Choosing N-representability conditions beyond P, Q and G: the out-of-plane π and unpaired electrons of the radical cation of propynal with its C3–O bond stretched to 1.30 Å

C₃H₂O⁺, the radical cation of propynal (SMILES C#CC=O, with its heavy atoms numbered from the left), with its C3–O bond stretched from 1.17 to 1.30 Å. It lies in the xy plane. Bond lengths in Å: C1–C2 1.21; C2–C3 1.41. We keep 5 electrons in 5 atom-centred combinations of ROHF/cc-pVDZ orbitals of the doublet, and freeze the other 22. They are 1 = pz(C3), 2 = pz(O), 3 = pz(C1), 4 = pz(C2), 5 = p(O).

H = Σ h_pq E_pq + ½ Σ (pq|rs)(E_pq E_rs − δ_qr E_ps), where E_pq = a_p†a_q + b_p†b_q, and a and b annihilate up and down electrons. Our bounds are for this finite model, defined by these rounded integrals, with h_pq = h_qp, (pq|rs) = (qp|rs) = (rs|pq) and all others zero. All energies are in millihartree.
h11 = −1923, h22 = −2676, h33 = −1296, h44 = −1652, h55 = −2649, h12 = −123, h13 = 26, h14 = −114, h23 = −8, h24 = 11, h34 = −174
(11|11) = 653, (11|22) = 362, (11|33) = 191, (11|44) = 328, (11|55) = 359, (22|22) = 828, (22|33) = 140, (22|44) = 204, (22|55) = 724, (33|33) = 641, (33|44) = 356, (33|55) = 146, (44|44) = 646, (44|55) = 215, (55|55) = 782
(12|12) = 5, (14|14) = 5, (15|15) = 1, (25|25) = 40, (34|34) = 6, (45|45) = 2
(11|12) = −4, (11|13) = 2, (11|14) = −10, (11|23) = −1, (11|24) = −2, (11|34) = −5, (22|12) = −9, (22|14) = −8, (22|23) = 2, (22|24) = 4, (22|34) = −1, (33|12) = −2, (33|13) = 2, (33|14) = −5, (33|24) = 2, (33|34) = −8, (44|12) = −6, (44|14) = −7, (44|23) = −1, (44|24) = 6, (44|34) = −9, (55|12) = −8, (55|14) = −7, (55|23) = 2, (55|24) = 4, (55|34) = −2
(12|14) = −1, (12|24) = −1, (15|25) = −1

How cheaply can we bound the energy E of the lowest doublet to within 0.5? The variational 2-RDM (two-electron reduced density matrix) lower bound, or bootstrap, is a semidefinite program. Its unknowns are the one- and two-body moments (expectation values), and it minimizes ⟨H⟩ under conditions that the true state meets. The moments that it finds, the minimizer, need not be those of any state. They can be taken real, and averaged over spin rotations and the changes of orbitals' signs that leave H unchanged. For an open shell, averaging over rotations makes the program smaller but the bound weaker. We start with the sum rules ⟨N⟩ = 5, ⟨E_pq N⟩ = 5⟨E_pq⟩ and ⟨S²⟩ = ¾, and with ⟨O†O⟩ ≥ 0 for every O that removes two electrons (the P condition), adds two (Q) or moves one (G). At each step we try further conditions, going on to larger ones, up to a limit, if none gains much. We shortlist them by their results, and from that list keep the cheapest that meets the target, or else the cheapest that gains at least half as much as the best.

For orbital 1, say, n1 = E11, m1 = 2 − n1, q1 = n1 − 1, S1 is its spin, and z1 and s1 project on zero and single occupation. A configuration lists the number of electrons in each orbital. The upper bound comes from a trial state, here the lowest doublet eigenvector, at −7812.66. Its main configurations, with their weights rounded down, are 02111 28.4%, 11111 17.9%, 02021 17.4%, 12011 9.7%, 11021 8.5%, 12101 8.0%. Numbers are computed in floating point unless they are called proved. Proved bounds are rounded outwards. Unproved energies and gains can be off by 1 in their last digit, as we round them so that they add up. Working uses the printed numbers, an expectation value given without working uses the unrounded moments, and a 0 may be a small number rounded.

Step 1. P, Q and G give −7822.10, which leaves a gap of 9.44. We show a few of the moments, rounded, in units of 10⁻⁴. We mostly pick ones that differ a lot from the trial state's, or that a test below depends on.
moment | meaning | trial state | minimizer
q5 | excess electrons in p(O) | 0 | 269
s5 | p(O) singly occupied | 10000 | 9730
z2 | pz(O) empty | 75 | 44
m2q5 | holes in pz(O) times excess electrons in p(O) | 0 | 448
q1q3 | excess electrons in pz(C3) times excess electrons in pz(C1) | 1263 | 1168
S1·S4 | spin correlation of pz(C3) and pz(C2) | −895 | −1108
E41 | an electron from pz(C3) to pz(C2) | 4647 | 4687
Against the trial state, the minimizer changes the terms of H that move no electrons by −16.9. Among the others, it saves most on moving an electron from pz(C3) to pz(C2) (−1.1), then an electron from pz(C3) to pz(C1) (−0.5).

Erdahl's T1 condition is ⟨O†O + OO†⟩ ≥ 0 for any sum O of products of three annihilators. The three-body terms cancel. T2 is like T1, but for products of a creator followed by two annihilators. The negative eigenvalues of the whole T1 matrix, over spin orbitals, add up to −1549 in those units, with most weight on products of the orbitals 134 (17%), 345 (15%), 125 (7%) and 122 (6%). Those of T2 add up to −6291, led by 2†34 (5%), 1†12 (5%), 4†12 (5%) and 3†12 (5%).

To find the numbered tests, we scan thousands of simple inequalities at the minimizer, and pick a few that it breaks, favouring short ones with a large estimated gain. For contrast, we sometimes add one that it meets.

(1) X = m2 − q5, or 3 less the electrons in pz(O) and p(O), takes integer values, so X² ≥ X.
⟨X⟩ = ⟨m2 − q5⟩ = 3904 − 269 = 3635
⟨X²⟩ = ⟨1 + m2 + 2 z2 − s5 − 2 m2q5⟩ = 10000 + 3904 + 2(44) − 9730 − 2(448) = 3366
⟨½X(X − 1)⟩ = ½(3366) − ½(3635) = −134.5, which is impossible. The trial state gives 75. Mixing in 134.5/209.5 ≈ 64% of the trial state would repair it, so alone it can close at most that much of the gap.

(2) While p(O) holds one electron, the other orbitals have spin 0 or 1, to make ½ in all. Then S5·S = ½(S² + S5² − (S − S5)²) is ¾ or −¼. So S5·S ≤ ¾ s5.
⟨S5·S⟩ = ⟨¾ s5 + S1·S5 + S2·S5 + S3·S5 + S4·S5⟩ = ¾(9730) + (−426) + 514 + (−284) + 183 = 7284.5
⟨¾ s5 − S5·S⟩ = ¾(9730) − 7284.5 = 13, so it holds. The trial state gives 40.

(3) An odd number of electrons in pz(C3), pz(C1) and pz(C2) leaves a net spin. With Y = q1 + q3 + q4 and T = S1 + S3 + S4, Y + 2Tz is odd, so its square is at least 1, and averaging over rotations gives 3Y² + 4T² ≥ 3.
⟨Y²⟩ = ⟨3 − s1 − s3 − s4 + 2 q1q3 + 2 q1q4 + 2 q3q4⟩ = 30000 − 5175 − 5802 − 6013 + 2(1168) + 2(−1683) + 2(−2943) = 6094
⟨T²⟩ = ⟨¾ s1 + ¾ s3 + ¾ s4 + 2 S1·S3 + 2 S1·S4 + 2 S3·S4⟩ = ¾(5175) + ¾(5802) + ¾(6013) + 2(−422) + 2(−1108) + 2(−3462) = 2758.5
⟨3Y² + 4T² − 3⟩ = 3(6094) + 4(2758.5) − 30000 = −684, which is impossible. The trial state gives 19.8.

Braces limit O to some orbitals. Three sets in braces give the orbitals for each of O's three factors. Doublet or quartet limits O to that spin. We can ask that a few orbitals have a positive reduced density matrix, with only the electron numbers and spins that the other orbitals can complete. Its higher moments are new unknowns, shared with any other condition on those orbitals.
A condition's cost is its number of Lagrange multipliers: one for an equation or inequality, and r(r + 1)/2 for each spin block with r rows, which makes 1000 for P, Q and G. Its least eigenvalue is that of its matrix at the current minimizer, in the moments' units, with a row for each distinct product of operators. Its gain is the rise in the bound when we add it and solve again. A density matrix has a row for each allowed state. Higher moments are chosen to make the least eigenvalue as large as possible, even where kept conditions share them.
To search for good orbitals for a type of condition, we estimate the gains of many choices, solve with up to three of the most promising, and list the best. Other candidates may just take the orbitals of a numbered test. In all we solve with 11 conditions, and list 7.
condition | cost | least eigenvalue | gain
(1) alone | 1 | – | 1.53
(3) alone | 1 | – | 0.19
(1) for every choice of orbitals | 10 | – | 1.53
quartet T1 on {1,2,3,4} | 10 | −63 | 0.69
T1 on {1,3,4} | 37 | −69 | 2.58
T2 on {2}†{1,3}{1,3,4} | 42 | −8.1 | 0.00
density matrix of {1,3,4} | 103 | −4.9 | 3.65
We keep T1 on {1,3,4}, and the gap falls to 6.86.

Step 2.
moment | meaning | trial state | minimizer
q5 | excess electrons in p(O) | 0 | 286
s5 | p(O) singly occupied | 10000 | 9713
S4·S5 | spin correlation of pz(C2) and p(O) | 51 | 208
E12 | an electron from pz(O) to pz(C3) | 6674 | 6721
E31 | an electron from pz(C3) to pz(C1) | 2881 | 2734

The negative eigenvalues of T1 add up to −1110, led by 345 (19%), 134 (13%), 125 (8%) and 124 (8%). Those of T2 add up to −4325, led by 1†12 (6%), 2†34 (5%), 3†12 (5%) and 4†12 (4%).

T2′ extends T2 by letting each of its two squares add its own single annihilators, on any of the same orbitals, to O.
We solve with 19 conditions, and list 8.
condition | cost | least eigenvalue | gain
quartet T1 on {1,2,3,4} | 10 | −44 | 0.48
density matrix of {1,2} | 15 | 0.11 | 0.00
T1 on {1,2,4} | 37 | −28 | 0.25
T2′ on {1,2} | 81 | 27 | 0.00
T2 on {1,2,4}†{2}{1,4} | 99 | −15 | 0.14
quartet T2 on {1,2,4}†{1,3,4}{2,3,4} | 171 | −57 | 1.10
T1 on {1,2,3,4} | 220 | −76 | 2.73
density matrices of {1,2,3}, {1,2,4} and {1,2,5} | 309 | −4.9 | 5.17
We keep T1 on {1,2,3,4}, and the gap falls to 4.13.

Step 3.
moment | meaning | trial state | minimizer
m2 | holes in pz(O) | 3405 | 3754
q5 | excess electrons in p(O) | 0 | 236
s5 | p(O) singly occupied | 10000 | 9753
S1·S2 | spin correlation of pz(C3) and pz(O) | −2103 | −2326
E12 | an electron from pz(O) to pz(C3) | 6674 | 6710

The negative eigenvalues of T1 add up to −493, led by 345 (40%), 125 (23%), 245 (6%) and 135 (5%). Those of T2 add up to −2030, led by 1†12 (8%), 1†15 (6%), 3†35 (5%) and 2†25 (5%).

(4) An odd number of electrons in pz(C3), pz(O), pz(C1) and pz(C2) leaves a net spin. With Y = q1 − m2 + q3 + q4 + 2 and T = S1 + S2 + S3 + S4, Y + 2Tz is odd, so 3Y² + 4T² ≥ 3.
⟨Y²⟩ = ⟨7 + 4 q1 − 3 m2 + 4 q3 + 4 q4 − s1 + 2 z2 − s3 − s4 − 2 q1m2 + 2 q1q3 + 2 q1q4 − 2 m2q3 − 2 m2q4 + 2 q3q4⟩ = 70000 + 4(−4253) − 3(3754) + 4(−3282) + 4(1054) − 4845 + 2(87) − 5724 − 5928 − 2(418) + 2(1163) + 2(−1702) − 2(−945) − 2(330) + 2(−3014) = 9779
⟨T²⟩ = ⟨¾ s1 + ¾ s2 + ¾ s3 + ¾ s4 + 2 S1·S2 + 2 S1·S3 + 2 S1·S4 + 2 S2·S3 + 2 S2·S4 + 2 S3·S4⟩ = ¾(4845) + ¾(3581) + ¾(5724) + ¾(5928) + 2(−2326) + 2(−358) + 2(−949) + 2(−367) + 2(30) + 2(−3502) = 114.5
⟨3Y² + 4T² − 3⟩ = 3(9779) + 4(114.5) − 30000 = −205, which is impossible. The trial state gives 321. So alone it can close at most 205/526 ≈ 39% of the gap.

We solve with 15 conditions, and list 7.
condition | cost | least eigenvalue | gain
(4) alone | 1 | – | 0.03
(4) for every choice of orbitals | 5 | – | 0.03
T1 on {3}{5}{1,2,4} | 27 | −111 | 0.47
T2′ on {1,2} | 81 | 28 | 0.00
density matrix of {1,2,5} | 103 | −3.9 | 2.55
T1 on {1,2,4,5} | 220 | −22 | 0.35
quartet T2 on {1,2,4,5} | 300 | −33 | 0.53
We keep the density matrix of {1,2,5}, and the gap falls to 1.58.

Step 4.
moment | meaning | trial state | minimizer
s5 | p(O) singly occupied | 10000 | 9897
S3·S5 | spin correlation of pz(C1) and p(O) | −144 | −333
S4·S5 | spin correlation of pz(C2) and p(O) | 51 | 176
E12 | an electron from pz(O) to pz(C3) | 6674 | 6699
E41 | an electron from pz(C3) to pz(C2) | 4647 | 4706
Against the trial state, the minimizer changes the terms of H that move no electrons by −1.17. Among the others, it saves most on moving an electron from pz(C3) to pz(C2) (−1.71), then an electron from pz(O) to pz(C3) (−0.77).

The negative eigenvalues of T1 add up to −329, led by 345 (42%), 125 (21%), 235 (9%) and 135 (7%). Those of T2 add up to −1612, led by 3†35 (6%), 2†25 (6%), 1†15 (6%) and 5†34 (5%).

We solve with 12 conditions, and list 5.
condition | cost | least eigenvalue | gain
quartet T1 | 55 | −6.8 | 0.02
T2′ on {1,2} | 81 | 22 | 0.00
T1 on {5}{1,2,3}{1,2,4} | 126 | −93 | 0.51
T1 on {1,2,4,5} | 220 | −32 | 0.12
T2 on {1,2,3,4}†{5}{1,2,4} | 378 | −54 | 0.37
We keep T1 on {5}{1,2,3}{1,2,4}, and the gap falls to 1.07.

Step 5.
moment | meaning | trial state | minimizer
q5 | excess electrons in p(O) | 0 | 85
s5 | p(O) singly occupied | 10000 | 9913
m2q5 | holes in pz(O) times excess electrons in p(O) | 0 | 100
E31 | an electron from pz(C3) to pz(C1) | 2881 | 2849
E41 | an electron from pz(C3) to pz(C2) | 4647 | 4693

The negative eigenvalues of T1 add up to −23, led by 345 (16%), 125 (16%), 245 (14%) and 115 (13%). Those of T2 add up to −460, led by 1†12 (8%), 1†15 (6%), 4†12 (5%) and 1†24 (4%).

We solve with 14 conditions, and list 7.
condition | cost | least eigenvalue | gain
T1 on {1,2,3} | 37 | 3.7 | 0.00
quartet T2 on {1,2,3} | 45 | 19 | 0.00
quartet T1 | 55 | 4.8 | 0.00
T2 on {1,2,3,4}†{5}{1,2,4} | 378 | −18 | 0.08
density matrix of {1,2,4,5} | 750 | −0.76 | 0.96
T2 on {1,3,4}†{1,2}{1,2,3,4} | 786 | −9.0 | 0.13
all of T1 | 875 | −9.5 | 0.04
We keep the density matrix of {1,2,4,5}, and the gap falls to 0.11.

These five additions cost 1236, and meet the target. Leaving out each addition in turn would lose 0.00, 0.24, 0.00, 0.03 and 0.96. So T1 on {1,2,3,4}, the costliest that the target can spare, could now be dropped, which would save 220 and leave a gap of 0.35. For comparison, P, Q and G would leave 3.48 with all of T1 at a cost of 875, or 0.26 with all of T2′ at a cost of 10455.

For the member of the multiplet with Sz = S, which S₊ annihilates, instead of the average over rotations, P, Q and G alone would cost 2795 and leave an energy gap of 5.36.

For the conditions that we kept, the Lagrange multipliers write H as a constant plus terms with nonnegative expectation values (a sum-of-squares certificate, too long to print). Rounding them and the trial state, checking in exact arithmetic and rounding the result outwards proves −7812.78 ≤ E ≤ −7812.65.
Evaluating the certificate in the trial state shows where the remaining gap is, rounded so as to add up: 0.02 in P, 0.03 in G, 0.02 in T1 on {1,2,3,4} and 0.04 in T1 on {5}{1,2,3}{1,2,4}. The other conditions have under 0.01 each.